A moment bootstrap for the spinless model with two repulsions on the square lattice at n = 1/3

Spinless fermions move on an infinite two-dimensional lattice. The bond vectors, in the lattice basis, are of two types:
  α: (1,0), (0,1), with t = 1, V = 3
  β (farther pairs): (1,1), (1,−1), with t = 0, V = 2.25
Each site has eight bonds.

  H = Σ_bonds [−t T_ij + V n_i n_j],

with T_ij = c†_i c_j + h.c. and n_i = c†_i c_i. There are n = 1/3 fermions per site, and e is the ground-state energy per site. Which families of operators raise the lower bound on e most?

Bounds on e are rounded outwards (lower ones down, upper ones up). Gaps and percentages come from the rounded bounds.

For any operators O_a, the matrix ⟨O_a† O_b⟩ is positive semidefinite. The expectation values (moments) of a ground state averaged over the symmetries of H obey this. So the least energy of all symmetric moments that do, and that have the given density, is a lower bound, which a sum of squares certifies. Sites are named by position, so 10 is the site at (1,0). The equation of motion
  [c(11), H] = −[c(01) + c(10) + c(12) + c(21)] + 2.25 [n(00) + n(02) + n(20) + n(22)] c(11) + 3 [n(01) + n(10) + n(12) + n(21)] c(11)
suggests which O to try.

Positive density matrices on single bonds, kept throughout, give e ≥ −1.3334. At that optimum the amplitudes g = ⟨c†_i c_j⟩ around a site have Σg² = 4 × 0.333² + 4 × 0.000² ≈ 0.444, above Pauli's limit ⟨n⟩(1 − ⟨n⟩) = 0.333 × 0.667 ≈ 0.222. Operators are taken from windows: those of radius 0 to 2, counted in bonds, around the sites 00 01 02 10 11 12 hold 6, 20 and 42 sites. Taking as O every c_i and c†_i in the largest window gives −0.7680. With windows of radius 0, 1 and 2 this bound is −0.9123, −0.7918 and −0.7680.

Upper bounds come from trial states. Uncorrelated sites, filled at random, have energy 7/6. A Hartree–Fock state in a doubled cell (densities that differ by up to 0.53 on equivalent sites) gives e ≤ 0.1250. Separate strips holding 17/20 of the bonds, in matrix-product states of bond dimension 50, give e ≤ 0.1838. A gap is the distance from a lower bound to 0.1250, relative to the energy 7/6 − 0.1250 ≈ 1.0417 gained over the uncorrelated sites.

Each round now tries every remaining family and keeps the best. One-site operators fill the window of radius 2, and the others that of radius 1, which has 55 bonds. Here a pair i, j is a bond; a triple i, j, k is any three connected sites; l is two bonds from i; ñ_i = n_i − ½. Adjoints are included. The 7-site ρ is the density matrix of the sites 01 02 10 11 12 20 21. A ground state also has ⟨[H, O]⟩ = 0, which is tried for number-conserving O of low degree whose equation needs no new moments. Trials above a size limit were skipped. Each entry is the rise of the rounded lower bound, in percent of the distance 0.8930 from −0.7680 to the upper bound, and 0 stands for anything under 0.05.
family | new moments at first | round 1 | round 2 | round 3 | round 4 | round 5
{n_i, c†_i c_j} | 213 | 72.6 | 2.6 | 1.0 | kept | kept
c_i c_j | 72 | 28.5 | 0 | 0 | 0 | 0
ñ_i c_j | 339 | 75.1 | kept | kept | kept | kept
ñ_i ñ_j | 70 | 0 | 0 | 0 | 0.4 | kept
c_i c_j c_k | 1070 | 0 | 1.4 | not tried | not tried | not tried
c†_i c_l | 269 | 0 | 0 | 0 | not tried | not tried
c_i c_l | 153 | 0 | 0 | 0 | 0 | 0
ñ_i c_l | 653 | 15.5 | not tried | not tried | not tried | not tried
7-site ρ | 464 | 70.0 | 4.3 | kept | kept | kept
⟨[H, O]⟩ = 0 | 0 | no equations | no equations | 0 | 0.2 | 0.2
Once ñ_i c_j is in, the gain from c_i c_j c_k grows from 0% to 1.4%. Most of what {n_i, c†_i c_j} offered in round 1 is also supplied by ñ_i c_j. Most of what 7-site ρ offered in round 1 is also supplied by ñ_i c_j.

In the ladder each row adds to those above it. The last columns are some uncertified means at one optimum. Sums and limits use their unrounded values.
added | moments | largest matrix | seconds for this solve alone | lower bound | gap | T_ij on α | n_i n_j on α | n_i n_j on β | Σg² | Pauli's limit
bonds only | 5 | 2 | <0.1 | −1.3334 | 140% | 0.667 | 0.000 | 0.000 | 0.444 | 0.222
c_i | 29 | 42 | <0.1 | −0.7680 | 86% | 0.384 | 0.000 | 0.000 | 0.177 | 0.222
ñ_i c_j | 368 | 152 | 2 | −0.0977 | 21% | 0.321 | 0.062 | 0.039 | 0.114 | 0.222
7-site ρ | 772 | 152 | 2 | −0.0589 | 18% | 0.332 | 0.064 | 0.049 | 0.127 | 0.222
{n_i, c†_i c_j} | 949 | 153 | 3 | −0.0499 | 17% | 0.327 | 0.064 | 0.049 | 0.122 | 0.222
ñ_i ñ_j | 1135 | 208 | 4 | −0.0461 | 16% | 0.331 | 0.064 | 0.052 | 0.126 | 0.222
⟨[H, O]⟩ = 0 | 1135 | 208 | 6 | −0.0446 | 16% | 0.331 | 0.065 | 0.050 | 0.126 | 0.222

From the bound −0.0446 after round 5, leaving out ñ_i c_j costs 0.0249; c_i costs 0.0241; 7-site ρ costs 0.0206; {n_i, c†_i c_j} costs 0.0140; ñ_i ñ_j costs 0.0031; ⟨[H, O]⟩ = 0 costs 0.0015.

The gap 0.1696 of the best bound splits among the terms of H by the difference of their uncertified means:
term | coefficient per site | mean in the bound | in the best trial state | part of the gap
T_ij on α bonds | −2 | 0.331 | 0.281 | 0.100
n_i n_j on α bonds | 6 | 0.065 | 0.085 | 0.120
n_i n_j on β bonds | 4.5 | 0.050 | 0.039 | −0.050

Result: −0.0446 ≤ e ≤ 0.1250, a gap of 16%.